Is there a gap in a qutrit chain with the moves 02 ↔ 10 and 11 ↔ 21?

Each site of an infinite chain has the states |0⟩, |1⟩, |2⟩, and H = Σhᵢ, where hᵢ acts on 2 consecutive sites as P₁ + P₂ + P₃, with orthogonal projectors on
P₁: 3|02⟩ + 2|10⟩
P₂: |11⟩ − 2|21⟩
P₃: |20⟩
Bound Δ, the infimum of the positive spectrum over all finite defects and domain walls between zero-energy states.

All bounds are rounded outwards (lower ones down, upper ones up). The percentage width comes from the printed bounds.

The moves conserve the count N(1) + N(2). Up to period 3, the repeating patterns on which no term acts are 0 and 2.

Upper bounds. H maps a finite defect in such patterns only to other shapes and positions of it, and any positive level among these is at least Δ. A search of hundreds of defects for low levels gave these examples:
- …222 01 000… and …222 002 000… form a closed class, which stays in place. On it 13H = [[17,6], [6,35]]. Here the lowest level is (26 − 3√13)/13 ≤ 1.168.
- …000 1 000… and …000 2 000… form a closed class, which stays in place. On it 13H = [[4,6], [6,22]]. Here the lowest level is (13 − 3√13)/13 ≤ 0.1680.
- …000 111 222… belongs to a closed class of 13 shapes, which stays in place. Here the lowest level is at most 0.005919.

On 3 sites, h₁+h₂ splits the strings on which it acts into connected classes:
002 010 (and 1 more with this spectrum): [[9,6], [6,4]]/13, eigenvalues 0, 1
011 021 101: [[13,−26,0], [−26,97,30], [0,30,20]]/65, characteristic polynomial x(65x² − 130x + 29), eigenvalues 0, (65 − 6√65)/65, (65 + 6√65)/65
020 100: [[22,6], [6,4]]/13, characteristic polynomial 13x² − 26x + 4, eigenvalues (13 − 3√13)/13, (13 + 3√13)/13
022 102 110 202 210: [[45,30,0,0,0], [30,65,30,0,0], [0,30,33,0,−26], [0,0,0,110,30], [0,0,−26,30,72]]/65, characteristic polynomial (x − 1)(10985x⁴ − 43940x³ + 52585x² − 17290x + 324), eigenvalues 0.0199, 0.498, 1, 1.50, …
111 121 211 221: [[2,−2,−2,0], [−2,4,0,0], [−2,0,5,−2], [0,0,−2,4]]/5, characteristic polynomial x(x − 1)(5x² − 10x + 4), eigenvalues 0, (5 − √5)/5, 1, (5 + √5)/5
120 (and 3 more with this spectrum): 1

Lower bounds. Let εₘ be the least nonzero level of m consecutive terms with open ends. Terms more than 1 apart commute, so their products are ≥ 0, and ‖h‖ ≤ 1. Squaring the block and adding its translates, as Knabe did, then gives Δ ≥ (mεₘ − 1)/(m − 1), which no length below makes positive. More flexibly, a semidefinite program makes Σᵢⱼhᵢhⱼ/(m − |i − j|) − γΣhᵢ/m + Y⊗1 − 1⊗Y ≥ 0 on the block, where Y acts on the excited states of m − 1 terms, within each class of strings that they connect. Over all translates Y cancels and only distant products are missing, so H² ≥ γH and Δ ≥ γ.
m | largest matrix | εₘ ≥ | in the class of | unknowns in Y | γ | seconds
2 | 5 | 0.0199 | 022 | 3 | fails (≈ −0.79) | 0.02
3 | 11 | 0.00427 | 0111 | 33 | fails (≈ −0.11) | 0.05
4 | 28 | 0.00427 | 01112 | 231 | fails (≈ −0.023) | 0.2
5 | 73 | 0.00427 | 011122 | 1562 | 0.00233 | 3
6 | 193 | 0.00427 | 0111222 | – | not run | 0.3

What mattered at m = 5. Each version of that inequality is limited by a worst block state (uncertified), whose products at distance 0, 1, … add up to about the best γ, in units of its energy. With Y = 0 it has 1, 6, 16, 45, 32% of its energy on successive terms, whereas Y forces equal shares.
version | % of its energy in the leading parts of h | products by distance | γ
Y = 0 | P₁: 52, P₃: 38, P₂: 10 | 1.000, −1.227, 0.023, 0.001, ≈0 | none
no products beyond distance 1 | P₁: 50, P₂: 29, P₃: 21 | 1.000, −1.215 | none
full | P₁: 49, P₂: 42, P₃: 9 | 1.0000, −1.1169, 0.1122, 0.0057, 0.0014 | 0.00233

So 0.00233 ≤ Δ ≤ 0.005919, a width of 61% of the upper bound.